Ground state of a quantum graph with four independent loops and two Dirichlet ends

The wires are AB, AC, AD, CE, CH, EF, EG, FH, FI, GH, GL, IJ, IK, IL, JL, IO, JO of length 1. On each, the Hamiltonian is −d²/dx². At an end marked O, ψ = 0. At the vertices A to L, ψ is continuous and its outgoing slopes add up to zero. Bound the lowest level λ₁.

Bounds are rounded outwards (lower ones down, upper ones up), and the tabulated energies are rounded up. Gaps come from the printed bounds.

The total length is 17, and cutting AB, AC, AD or IK would isolate a part from O, so rearrangement onto an interval with one free end gives λ₁ ≥ π²/1156 ≥ 0.00853.

The torsion function w solves −w″ = 1. Its vertex values, named after the vertices, obey Σ(own − neighbour's)/ℓ = Σℓ/2, summed over a vertex's wires, of lengths ℓ:

6A − 2B − 2C − 2D = 3
−2A + 2B = 1
−2A + 6C − 2E − 2H = 3
−2A + 2D = 1
−2C + 6E − 2F − 2G = 3
−2E + 6F − 2H − 2I = 3
−2E + 6G − 2H − 2L = 3
−2C − 2F − 2G + 6H = 3
−2F + 10I − 2J − 2K − 2L = 5
−2I + 6J − 2L = 3
−2I + 2K = 1
−2G − 2I − 2J + 6L = 3

So (A, B, C, D, E, F, G, H, I, J, K, L) = (1227, 1256, 1082, 1256, 966, 845, 884, 966, 516, 412, 545, 633)/58.

wire | ℓ | w, with x from the first end | maximum | ∫w | ∫w²
AB | 1 | 1227/58 + x − x²/2 | 628/29 at B | 21.4885 | 461.78
AC | 1 | 1227/58 − 2x − x²/2 | 21.16 at A | 19.9885 | 400.06
AD | 1 | 1227/58 + x − x²/2 | 628/29 at D | 21.4885 | 461.78
CE | 1 | 541/29 − 3x/2 − x²/2 | 541/29 at C | 17.7385 | 314.99
CH | 1 | 541/29 − 3x/2 − x²/2 | 541/29 at C | 17.7385 | 314.99
EF | 1 | 483/29 − 46x/29 − x²/2 | 483/29 at E | 15.6954 | 246.71
EG | 1 | 483/29 − 53x/58 − x²/2 | 483/29 at E | 16.0316 | 257.18
FH | 1 | 845/58 + 75x/29 − x²/2 | 483/29 at H | 15.6954 | 246.71
FI | 1 | 845/58 − 150x/29 − x²/2 | 14.57 at F | 11.8161 | 142.30
GH | 1 | 442/29 + 111x/58 − x²/2 | 483/29 at H | 16.0316 | 257.18
GL | 1 | 442/29 − 111x/29 − x²/2 | 442/29 at G | 13.1609 | 174.77
IJ | 1 | 258/29 − 75x/58 − x²/2 | 258/29 at I | 97/12 | 65.61
IK | 1 | 258/29 + x − x²/2 | 9.397 at K | 9.2299 | 85.21
IL | 1 | 258/29 + 73x/29 − x²/2 | 10.91 at L | 9.9885 | 100.11
JL | 1 | 206/29 + 125x/29 − x²/2 | 10.91 at L | 9.0920 | 83.87
IO | 1 | 258/29 − 487x/58 − x²/2 | 258/29 at I | 4.5316 | 27.13
JO | 1 | 206/29 − 383x/58 − x²/2 | 206/29 at J | 3.6351 | 17.42

For a positive function, the least value of −w″/w is a lower bound (Barta), so λ₁ ≥ 1/max w ≥ 0.04617. As a trial state, w gives λ₁ ≤ ∫w/∫w² ≈ 231.43/3657.8, at most 0.06328.

A bound on λ₂ comes from the trace of the Green function. Between vertices it is the inverse R of the conductance matrix, and 174R has the lower triangle

A: 504
B: 504 678
C: 330 330 330
D: 504 504 330 678
E: 243 243 243 243 272
F: 195 195 195 195 195 222
G: 204 204 204 204 204 168 240
H: 243 243 243 243 214 195 204 272
I: 99 99 99 99 99 102 96 99 108
J: 75 75 75 75 75 72 78 75 66 108
K: 99 99 99 99 99 102 96 99 108 66 282
L: 126 126 126 126 126 114 138 126 90 84 90 162

Setting ψ = 0 at all vertices lowers no level, and reduces Σ1/λₙ by T = Σℓ(Rᵤᵤ + Rᵤᵥ + Rᵥᵥ)/3 = (1686 + 1164 + 1686 + 845 + 845 + 689 + 716 + 689 + 432 + 716 + 540 + 282 + 498 + 360 + 354 + 108 + 108)/522 = 651/29. It leaves the lowest levels π² and π². So 1/λ₁ ≤ T + 1/π², or λ₁ ≥ 0.04434, and 1/λ₂ ≤ T + 2/π² − 1/0.06328, or λ₂ ≥ 0.146.

With more digits, the energy of w is 231.434/3657.81 ≈ 0.06327, and its variance is 17/3657.81 − 0.06327² ≈ 0.000644. Temple's bound is 0.06327 − 0.000644/(0.146 − 0.06327), so λ₁ ≥ 0.05548, above Barta's 0.04617. Each further step solves −v″ = w and replaces w by v. The table gives its energy and variance, and Temple's bound both with λ₂ ≥ 0.146 and with λ₂ ≥ 0.339, which an exact count of levels proves.

step | upper | variance | lower, with 0.146 | with 0.339 | smaller gap/upper | time so far
1 | 0.063272 | 0.000644 | 0.05548 | 0.06093 | 3.7% | <1 ms
2 | 0.0620701 | 1.02×10⁻⁵ | 0.061948 | 0.062033 | 0.060% | 3 ms
3 | 0.06203652 | 3.2×10⁻⁷ | 0.0620327 | 0.0620353 | 0.0020% | 5 ms
4 | 0.0620354305 | 1.04×10⁻⁸ | 0.062035306 | 0.062035392 | 6.2×10⁻⁵% | 7 ms